Weighted clusters for a Kitaev–Γ-type model on the hyperoctagon lattice, K = (1, 1), Γ = −0.3

Spins 1/2 with Pauli matrices σ = (X, Y, Z) sit on the infinite hyperoctagon lattice (the cubic three-coordinated net (10,3)-a). Its 3D cell has twelve sites (A1 to A3, B1 to B9), and B6(0,0,−1) is B6 shifted by (0,0,−1) cells. Each cell's 18 bonds form two symmetry classes:
class 1, K₁ = 1: x-bonds A1–B2, A2–B6(0,0,−1), A3–B4(0,1,1); y-bonds A1–B1, A2–B7, A3–B8; z-bonds A1–B5, A2–B3, A3–B9 (making three-arm stars)
class 2, K₂ = 1: x-bonds B1–B3, B5–B8(−1,0,0), B7–B9; y-bonds B2–B9(−1,−1,0), B3–B4, B5–B6; z-bonds B1–B4(−1,0,0), B2–B7(0,−1,0), B6–B8 (making chains)
H = Σ K σᵞᵢσᵞⱼ + Γ Σ (σᵅᵢσᵝⱼ + σᵝᵢσᵅⱼ) counts each bond once, with Γ = −0.3. Here γ is the bond's own axis, and α and β are the other two. Bound the ground-state energy per site, e.

Bounds are rounded outwards (lower ones down, upper ones up). Gaps and percentages come from the printed numbers.

Let k₁, k₂ be the means of ⟨σᵞσᵞ⟩ over each class and g₁, g₂ those of ⟨σᵅσᵝ + σᵝσᵅ⟩ over each class. Then e = 0.75 k₁ + 0.75 k₂ − 0.225 g₁ − 0.225 g₂. A symmetry that permutes the bonds' axes permutes X, Y and Z with them, by a rotation that includes time reversal if the permutation is odd. One bond is diagonal in Bell states, with levels −1, −1, 1.6, 0.4. Term by term, e ≥ −(3/2) × 1 = −1.5000.

Any state bounds e from above. These repeat a unit along the given cell vectors, perhaps with commuting or disjoint gates on top, so that interval arithmetic can evaluate them on the infinite lattice.
optimized unit | repeated by | e ≤
24 unentangled spins | (1,0,0) (0,1,2) (0,1,0) | −0.7620
24 spins with 36 commuting gates exp(−iθSᶻSᶻ), one a bond, in local axes | (1,0,0) (0,1,2) (0,1,0) | −0.8432
one 15-site and one 9-site cluster | (1,0,0) (0,1,2) (0,1,0) | −0.8265
one 15-site and one 9-site cluster joined by three 4-site and four 3-site gates | (1,0,0) (0,1,2) (0,1,0) | −0.8550

For Anderson's cluster bound, spread one cell's total couplings, 9 for k₁, 9 for k₂, −2.7 for g₁ and −2.7 for g₂, over the matching terms in a cluster, to make an operator W. Averaged over its symmetry copies, ⟨W⟩ = 12e in the ground state, so e ≥ λ/12 for its lowest eigenvalue λ. The weights can be tuned, and other terms added with weights that cancel over equivalent places, since neither changes that average. These are four of 28 clusters tried with tuned weights, each the best trade-off of bound and simplicity in its size range, except III, picked as a weaker contrast:
I, B1 with its three neighbours and two further sites: B1, A1, B3, B4(−1,0,0), B2, B5
II, A1 with its three neighbours and four further sites: A1, B2, B1, B5, B3, B8(−1,0,0), B6, B4(−1,0,0)
III, a class-2 bond with its four neighbours and two further sites: B1, B3, A1, A2, B4, B4(−1,0,0), B2, B6(0,0,−1)
IV, B1 with its three neighbours and six further sites: B1, A1, B3, B4(−1,0,0), A2, A3(−1,−1,−1), B2, B5, B4, B3(−1,0,0)

The table has certified lower bounds on e, with the number of free weights in brackets. The gap is from a row's best bound to the best trial state's energy, relative to that energy's magnitude, 0.8550.
cluster | sites | bonds by class | equal weights | tuned weights | added pair terms | gap | seconds
I | 6 | 3+2 | −1.0454 | −0.9729 (2) | −0.9538 (22) | 12% | 0.4
II | 8 | 3+4 | −1.0083 | −0.9550 (4) | −0.9458 (62) | 11% | 4
III | 8 | 4+3 | −1.1211 | −0.9734 (4) | −0.9571 (39) | 12% | 3
IV | 10 | 5+4 | −0.9742 | −0.9378 (6) | not run | 9.7% | 6
On IV, tuned weights close 31% of the gap from −0.9742. The 6 sites of I beat the 8 of III by 0.0033.

Number the sites of IV from 1 to 10. Each row's terms share its weight evenly.
for | terms | equal weight | mean in a ground state of that W | tuned weight
k₁ | 1–2 | 1.8 | −0.236 | 3.53
k₁ | 2–7, 2–8 | 3.6 | −0.670 | 3.03
k₁ | 3–5, 4–6 | 3.6 | −0.446 | 2.44
k₂ | 1–3, 1–4 | 4.5 | −0.439 | 6.5
k₂ | 3–9, 4–10 | 4.5 | −0.744 | 2.5
g₁ | 1–2 | −0.54 | 0.628 | −0.73
g₁ | 2–7, 2–8 | −1.08 | 0.245 | −1.04
g₁ | 3–5, 4–6 | −1.08 | 0.473 | −0.93
g₂ | 1–3, 1–4 | −1.35 | 0.413 | −1.72
g₂ | 3–9, 4–10 | −1.35 | 0.188 | −0.98
Equal weights let k₁ be −0.670 on 2–7 but −0.236 on the equivalent 1–2. Tuning gives these two terms the weights 1.5 and 3.5, and both means become −0.527 in a mixture of the tuned W's lowest states. With these rounded weights, interval Cholesky factorization proves W ≥ −11.2532, so e ≥ −0.9378.

So −0.9378 ≤ e ≤ −0.8550, which is 0.0930 to 0.1758 below the unentangled state's −0.7620. Diagonalizing 12 sites with periods (1,0,0) (0,1,0) (0,0,1) gives an uncertified −0.8332, which the upper bound rules out for the infinite lattice.
uncertified mean | optimum of cluster IV | best trial state | difference × coefficient in e
k₁ | −0.5273 | −0.4672 | 0.0451
k₂ | −0.5066 | −0.4437 | 0.0472
g₁ | 0.3418 | 0.4041 | −0.0140
g₂ | 0.3795 | 0.3595 | 0.0045
The last column adds up to 0.0828, which is cluster IV's gap.

Retuning cluster II, without added terms, at other values of Γ gives these bounds, beside its uncertified means:
Γ | e ≥ | k₁ | k₂ | g₁ | g₂
−0.9 | −1.4028 | −0.36 | −0.38 | 0.64 | 0.62
−0.7 | −1.2261 | −0.40 | −0.47 | 0.59 | 0.51
−0.5 | −1.0756 | −0.43 | −0.55 | 0.52 | 0.38
−0.1 | −0.8695 | −0.55 | −0.57 | 0.20 | 0.20
0.1 | −0.8695 | −0.55 | −0.57 | −0.20 | −0.20
0.5 | −1.0756 | −0.43 | −0.55 | −0.52 | −0.38
Used as a trial state at another Γ, the original ground state has energy e + (0.75 g₁ + 0.75 g₂)(Γ + 0.3), which can't be below that row's bound. Since e ≤ −0.8550, Γ = 0.1 gives 0.75 g₁ + 0.75 g₂ ≥ (−0.8695 + 0.8550)/0.4 ≥ −0.037 and Γ = −0.9 gives 0.75 g₁ + 0.75 g₂ ≤ (−1.4028 + 0.8550)/(−0.6) ≤ 0.913.